Positive kernels for the spin-3/2 chain with XX couplings 2/(r² + 1), short-range XX bonds and single-ion anisotropy

Each site n ∈ ℤ has a spin Sₙ of length 3/2 (ħ = 1), and

H = Σₙ Σᵣ J(r) (SˣₙSˣₙ₊ᵣ + SʸₙSʸₙ₊ᵣ) + Σₙ [−0.5 (SˣₙSˣₙ₊₁ + SʸₙSʸₙ₊₁) + (Sᶻₙ)²],

with J(r) = 2/(r² + 1) for every r ≥ 1. Bound the ground-state energy per site, e, with no cut-off on the range.

Bounds are rounded outwards (lower ones down, upper ones up), and each term of a lower bound is rounded down. Gaps and percentages come from the printed numbers.

For a block of ℓ adjacent spins with total spin T, let Q(ℓ) = (Tˣ)² + (Tʸ)² ≥ 0. Summed over positions, it holds each pair at distance r < ℓ with weight 2(ℓ − r), and each [(Sˣₙ)² + (Sʸₙ)²] with weight ℓ. Since J = 1, 2/5, 1/5, 2/17, 1/13, 2/37, … is convex, the numbers a(ℓ) = [J(ℓ − 1) − 2J(ℓ) + J(ℓ + 1)]/2 are positive: a(4) = 23/1105, a(5) = 73/8177, a(6) ≈ 0.00441, a(7) ≈ 0.00241, …. Per site, the sum of a(ℓ)Q(ℓ) over ℓ ≥ 4 is ½G(0) [(Sˣₙ)² + (Sʸₙ)²] + Σᵣ G(r) [SˣₙSˣₙ₊ᵣ + SʸₙSʸₙ₊ᵣ], where G equals J for r ≥ 3 and continues inwards along a straight line, G(2) = 24/85, G(1) = 31/85 and G(0) = 38/85. G is called a positive kernel because this operator is nonnegative. Odd blocks have half-integer spin and Q ≥ 1/2, so it is even at least (1/2)[a(5) + a(7) + …] ≥ 0.0066.

Taking that operator out of H leaves J − G = 54/85 at r = 1 and 2/17 at r = 2, the short-range terms, and the self-energy −(19/85) [(Sˣₙ)² + (Sʸₙ)²]. This is the sum of the translates of

K = (23/340) (Sˣ₁Sˣ₂ + Sʸ₁Sʸ₂ + Sˣ₂Sˣ₃ + Sʸ₂Sʸ₃) + (2/17) (Sˣ₁Sˣ₃ + Sʸ₁Sʸ₃) + (1/3) [(Sᶻ₁)² + (Sᶻ₂)² + (Sᶻ₃)²] − (19/255) [(Sˣ₁)² + (Sʸ₁)² + (Sˣ₂)² + (Sʸ₂)² + (Sˣ₃)² + (Sʸ₃)²],

and so at least K's lowest level per site. The sectors of K begin at −0.7992 for total Sᶻ = ±½ (12 states), −0.652 for ±3/2 (10), 0.093 for ±5/2 (6), 941/1020 ≈ 0.923 for ±7/2 (3) and 651/340 ≈ 1.915 for ±9/2 (1). So e ≥ −0.7992 + 0.0066 = −0.7926.

A matrix-product state of bond dimension 24, with blocks of over 49 spins bounded piecewise by Cauchy–Schwarz, gives e ≤ −0.382. It has ⟨Q(4)⟩ = 5.48, ⟨Q(5)⟩ = 7.21, ⟨Q(6)⟩ = 8.48, ⟨Q(7)⟩ = 8.73 and ⟨Q(12)⟩ = 12.93. Its Σ a(ℓ)[⟨Q(ℓ)⟩ − min Q(ℓ)] over 4 ≤ ℓ ≤ 49 is 0.287, which is 70% of the gap from −0.382 down to −0.7926.

Using only blocks with ℓ ≥ 6 gives G(0), …, G(4) ≈ 0.1913, 0.1684, 0.1455, 0.1227, 0.09979, so J − G ≈ 0.8316, 0.2545, 0.0773, 0.0179. Sharing each remaining term unevenly among its copies on five spins gives

K = 0.055 (Sˣ₁Sˣ₂ + Sʸ₁Sʸ₂) + 0.1108 (Sˣ₂Sˣ₃ + Sʸ₂Sʸ₃) + 0.1108 (Sˣ₃Sˣ₄ + Sʸ₃Sʸ₄) + 0.055 (Sˣ₄Sˣ₅ + Sʸ₄Sʸ₅) + 0.105 (Sˣ₁Sˣ₃ + Sʸ₁Sʸ₃) + 0.0445 (Sˣ₂Sˣ₄ + Sʸ₂Sʸ₄) + 0.105 (Sˣ₃Sˣ₅ + Sʸ₃Sʸ₅) + 0.03865 (Sˣ₁Sˣ₄ + Sʸ₁Sʸ₄) + 0.03865 (Sˣ₂Sˣ₅ + Sʸ₂Sʸ₅) + 0.0179 (Sˣ₁Sˣ₅ + Sʸ₁Sʸ₅) + 0.165 (Sᶻ₁)² + 0.12 (Sᶻ₂)² + 0.43 (Sᶻ₃)² + 0.12 (Sᶻ₄)² + 0.165 (Sᶻ₅)² + 0.015 [(Sˣ₁)² + (Sʸ₁)²] + 0.06 [(Sˣ₂)² + (Sʸ₂)²] − 0.2456 [(Sˣ₃)² + (Sʸ₃)²] + 0.06 [(Sˣ₄)² + (Sʸ₄)²] + 0.015 [(Sˣ₅)² + (Sʸ₅)²].

The lowest sectors of K begin at −0.5538 for total Sᶻ = ±½, −0.531 for ±3/2, −0.420 for ±5/2 and −0.262 for ±7/2. So e ≥ −0.5538 + 0.0021 (odd blocks) − 0.0006 (rounding of the couplings) = −0.5523.

Below, couplings that fit in a cluster are bounded by minimizing over density matrices with equal left and right marginals. The longer ones are each set to their least value, about −2.803 J(r), or absorbed in a kernel that equals J at those distances. It is the straight line, or an optimized one that may hold any squares of weighted sums of 25 adjacent spins and reweight the odd blocks. A gap is the distance to −0.382 as a fraction of that bound's depth below the infinite-temperature energy of 1.25.

spins | ΣJ beyond the cluster | bond by bond | gap | straight line | gap | optimized | gap | its time
3 | 0.75 | −2.852 | 151% | −0.779 | 24% | −0.704 | 20% | 0.3 s
4 | 0.55 | −2.256 | 115% | −0.680 | 18% | −0.629 | 15% | 0.7 s
5 | 0.44 | −1.667 | 79% | −0.534 | 9.3% | −0.497 | 7.0% | 30 s

Altogether −0.497 ≤ e ≤ −0.382. The lower bound comes from the table's optimized entry for five spins, by a separate certificate that is not printed. On five spins the optimized kernel leaves a gap of 0.115, 11 times smaller than the 1.285 from bounding far bonds one by one. The kernels there, and the uncertified means of SˣₙSˣₙ₊ᵣ + SʸₙSʸₙ₊ᵣ, are:

r | J | straight-line G | optimized G | mean with the optimized G | in the trial state
0 | – | 0.191 | 0.149 | – | –
1 | 1.0 | 0.168 | 0.130 | −0.470 | −0.599
2 | 0.40 | 0.146 | 0.123 | −1.452 | −1.324
3 | 0.20 | 0.123 | 0.109 | 0.047 | 0.319
4 | 0.12 | 0.100 | 0.087 | 1.079 | 0.757